A ground-state bootstrap for a spin-½ chain with XZX, XX, XZ and ZX terms

Each site n ∈ ℤ has a spin ½, with Pauli matrices Xₙ, Yₙ, Zₙ, and

H = Σₙ [−XₙZₙ₊₁Xₙ₊₂ − XₙXₙ₊₁ − XₙZₙ₊₁ − ZₙXₙ₊₁].

Without a trial state, bound ⟨XₙZₙ₊₁Xₙ₊₂⟩ and the energy per site, e, in every translation-invariant ground state.

Bounds are rounded outwards (lower ones down, upper ones up). Widths and percentages come from the printed bounds.

A ground state is stationary and no local operator A can lower its energy, so ⟨[H, A]⟩ = 0 and ⟨A†[H, A]⟩ ≥ 0. Here

[H, Xₙ] = 2i(−Xₙ₋₁Yₙ − YₙXₙ₊₁ − Xₙ₋₁YₙXₙ₊₁),
[H, Yₙ] = 2i(Xₙ₋₁Xₙ − Xₙ₋₁Zₙ − Zₙ₋₁Zₙ + XₙXₙ₊₁ − ZₙXₙ₊₁ − ZₙZₙ₊₁ − Xₙ₋₂Zₙ₋₁Zₙ + Xₙ₋₁XₙXₙ₊₁ − ZₙZₙ₊₁Xₙ₊₂),
[H, Zₙ] = 2i(Xₙ₋₁Yₙ + Zₙ₋₁Yₙ + YₙXₙ₊₁ + YₙZₙ₊₁ + Xₙ₋₂Zₙ₋₁Yₙ + YₙZₙ₊₁Xₙ₊₂).

A semidefinite program over locally translation-invariant density matrices on four spins gives only ⟨XₙZₙ₊₁Xₙ₊₂⟩ ≥ −1. Each line adds one equation, or the real part of one inequality, rescaled and with its strings translated to the origin. It was picked for its gain and brevity, from up to 12 violated ones tried at that step. Its value at the previous optimum and the program's new bound follow. Any last steps that gained almost nothing are left out.
- A = Y₂ + 3iZ₁Z₂: ⟨6X₁ − 20X₁X₂ − 20X₁Z₂ + 6Y₁Y₂ − 20Z₁X₂ + 6Z₁X₃ + 6Z₁Z₃ − 39X₁Z₂X₃ + 6Y₁Y₂X₃ + 6Z₁Z₃X₄⟩ ≤ −6 (was 39.00), and now ⟨XₙZₙ₊₁Xₙ₊₂⟩ ≥ −0.721.
- A = X₁Y₂X₃: ⟨X₁ + 2X₁X₂ − X₁Z₂ − Z₁X₂ − 2X₁Y₂Y₃X₄⟩ = 0 (was −1.82), and now ⟨XₙZₙ₊₁Xₙ₊₂⟩ ≥ −0.545.
- A = 2X₂ + iX₁Y₂: ⟨4X₁ − 2X₁X₂ − 7X₁Z₂ − 5Z₁X₂ + 4X₁X₃ − 6X₁Z₂X₃⟩ ≤ −4 (was 0.10), and now ⟨XₙZₙ₊₁Xₙ₊₂⟩ ≥ −0.427.
- A = Y₁X₂: ⟨X₁ − Z₁ + X₁X₂ + X₁X₂X₃ − X₁Z₂X₃ − Y₁Y₂X₃ − Z₁Z₂X₃ − X₁Z₂Z₃X₄⟩ = 0 (was 0.31), and now ⟨XₙZₙ₊₁Xₙ₊₂⟩ ≥ −0.410.

Starting afresh from ⟨XₙZₙ₊₁Xₙ₊₂⟩ ≤ 1:
- A = X₁Y₂X₃: ⟨X₁ + 2X₁X₂ − X₁Z₂ − Z₁X₂ − 2X₁Y₂Y₃X₄⟩ = 0 (was −2.00), and now ⟨XₙZₙ₊₁Xₙ₊₂⟩ ≤ 0.771.
- A = Y₁: ⟨2X₁X₂ − X₁Z₂ − Z₁X₂ − 2Z₁Z₂ + X₁X₂X₃ − X₁Z₂Z₃ − Z₁Z₂X₃⟩ = 0 (was 1.55), and now ⟨XₙZₙ₊₁Xₙ₊₂⟩ ≤ 0.675.
- A = 2X₁ + X₂ + iY₁X₂: ⟨4X₁ − 7X₁Z₂ − 9Z₁X₂ + 4X₁X₃ + X₁X₂X₃ − 7X₁Z₂X₃ − X₁Z₂Z₃ + Z₁Z₂X₃⟩ ≤ −4 (was −1.78), and now ⟨XₙZₙ₊₁Xₙ₊₂⟩ ≤ 0.669.

Starting afresh from e ≤ 2.015:
- A = Z₂ − 2iZ₁Y₂: ⟨4X₁ − 10X₁X₂ − 5X₁Z₂ − 13Z₁X₂ + 4Z₁X₃ + 4Z₁Z₃ − 14X₁Z₂X₃ + 4Z₁Z₃X₄⟩ ≤ −4 (was 27.22), and now e ≤ 0.442.
- A = Y₂ + 2iX₁Z₂: ⟨10X₁X₂ + 10X₁Z₂ + 2Z₁X₂ − 4X₁X₃ − 4X₁Z₃ + 7X₁Z₂X₃ − 4X₁Z₃X₄⟩ ≥ 4 (was −7.21), and now e ≤ 0.084.
- A = X₁Z₂ + 2Y₁Y₂ + Z₁X₂: ⟨6X₁X₂ + 5X₁Z₂ + 5Z₁X₂ − Z₁Z₂ + 4X₁X₃ + 2X₁Z₃ + 2Z₁X₃ + 4Z₁Z₃ + 5X₁Z₂X₃ + 2X₁Z₂Z₄ + 2Z₁Z₃X₄⟩ ≥ 0 (was −4.79), and now e ≤ −0.011.

The state may be averaged over complex conjugation and over the Pauli strings that commute with H, which settles many equations. With the remaining ones that fit the window (for single strings A within it), and the inequalities of all A on k adjacent spins, the bounds are as follows. Widths are those of e, relative to the estimate |e| ≈ 2.25226 from the trial state below.

spins | k | equations | ⟨XₙZₙ₊₁Xₙ₊₂⟩ | e | width / |e| | time
3 | 1 | 1 | −0.695 to 1 | −2.302 to 0.249 | 113% | 0.06 s
4 | 2 | 6 | −0.362 to 0.647 | −2.253 to −0.720 | 68% | 0.2 s
5 | 3 | 28 | −0.311 to 0.639 | −2.253 to −1.248 | 45% | 2 s
6 | 3 | 120 | −0.189 to 0.6389 | −2.253 to −1.345 | 40% | 29 s

A matrix-product state of bond dimension 8 has ⟨XₙZₙ₊₁Xₙ₊₂⟩ = 0.6388 and proves e ≤ −2.25226. On five spins:

conditions | ⟨XₙZₙ₊₁Xₙ₊₂⟩
equations only | −0.707 to 0.640
equations, k = 1 | −0.377 to 0.640
equations, k = 2 | −0.340 to 0.640
equations, k = 3 | −0.311 to 0.639
e ≤ −2.25226 only | 0.6363 to 0.6414
equations, k = 3, e ≤ −2.25226 | 0.63876 to 0.63890

The interval from commutators, of width 0.950, is 186 times wider than the one from the trial energy, of width 0.0051. Without a trial state, the best bounds are −0.189 ≤ ⟨XₙZₙ₊₁Xₙ₊₂⟩ ≤ 0.6389 and −2.253 ≤ e ≤ −1.345. They come from the first table's row for six spins. The programs' certificates are not printed.